A particle in a convex pentagon

The vertices are A(3, 0), B(6, 1), C(7, 2), D(1, 4) and E(0, 1). Bound the lowest eigenvalue λ of the continuum −∇² with hard walls.

Bounds are rounded outwards (lower ones down, upper ones up), and mean energies are rounded up. Gaps and errors come from the printed bounds.

Each side has a linear function d that vanishes on it, and a point's distance from it is d/|∇d|.

side | function | length | value at (2, 2) | length/distance
AB | d₁ = 3y + 3 − x | √10 | 7 | 10/7
BC | d₂ = y + 5 − x | √2 | 5 | 2/5
CD | d₃ = 13 − x − 3y | 2√10 | 5 | 4
DE | d₄ = 3x + 1 − y | √10 | 5 | 2
EA | d₅ = x + 3y − 3 | √10 | 5 | 2

The area is S = 16, the perimeter P = 17.2256, and the last column adds up to Q = 9.8286. As d₃ + d₅ = 10, the inradius is R ≤ 10/(√10 + √10) ≤ 1.582. With j = 2.4048255… the first zero of J₀, the classical inequalities for convex regions give:

name | inequality | bound
Hersch | λ ≥ (π/2R)² | 0.9858
Makai | λ ≥ (πP/4S)² | 0.7149
Faber–Krahn | λ ≥ πj²/S | 1.135
Pólya–Szegő | λ ≤ j²Q/2S | 1.777
Pólya | λ ≤ (πP/2S)² | 2.860

Next, |∇ψ|² = (1/5)(∂xψ + 2∂yψ)² + (1/5)(2∂xψ − ∂yψ)². The longest chords in these directions are (10/7)×(1, 2) (between E and (10/7, 27/7)) and (8/3)×(2, −1) (between D and (19/3, 4/3)). On a chord t×v, the squared derivative along v costs at least π²/t², so λ ≥ π²(49/500 + 9/320) ≥ 1.244.

Barta's bound is the infimum of −∇²φ/φ for a positive φ. With φ = d₁^0.4 d₂^0.6 d₃ d₄ d₅^0.7 that ratio is

2.4/d₁² + 0.48/d₂² + 2.1/d₅² − 1.92/(d₁d₂) + 6.4/(d₁d₃) + 4.8/(d₁d₄) − 4.48/(d₁d₅) + 2.4/(d₂d₃) + 4.8/(d₂d₄) − 1.68/(d₂d₅) + 14/(d₃d₅).

Exact Bernstein coefficients on 17 triangles show it to be at least 1.03. At (2.6, 1.6), where d = (5.2, 4, 5.6, 7.2, 4.4), it is 1.034. This bound is below Faber–Krahn's.

Crouzeix–Raviart elements prove λ₂ ≥ 2.68, so Temple's bound is mean − variance/(2.68 − mean). The trial states are d₁d₂d₃d₄d₅ times a polynomial. The mean energy and variance below belong to the polynomial that is best for Temple, and Rayleigh's upper bound has its own.

degree | terms | mean | variance | Temple | Rayleigh | gap/Rayleigh | time
0 | 1 | 1.883 | 2.98 | no bound | 1.883 | – | 6 ms
1 | 3 | 1.589 | 0.6241 | 1.016 | 1.557 | 35% | 8 ms
2 | 6 | 1.546 | 0.4324 | 1.164 | 1.497 | 22% | 10 ms
4 | 15 | 1.7001 | 0.371 | 1.321 | 1.472 | 10% | 20 ms
6 | 28 | 1.7571 | 0.3584 | 1.368 | 1.468 | 6.8% | 30 ms
8 | 45 | 1.745 | 0.334 | 1.387 | 1.46592 | 5.4% | 40 ms

Lehmann–Goerisch with 561 quintic finite-element functions gives 1.465050 ≤ λ ≤ 1.465051. Measured from the latter, Temple's error at degree 8 is about 90 times Rayleigh's. At B, with 153.4°, ψ grows as r^1.17, but these polynomials as r².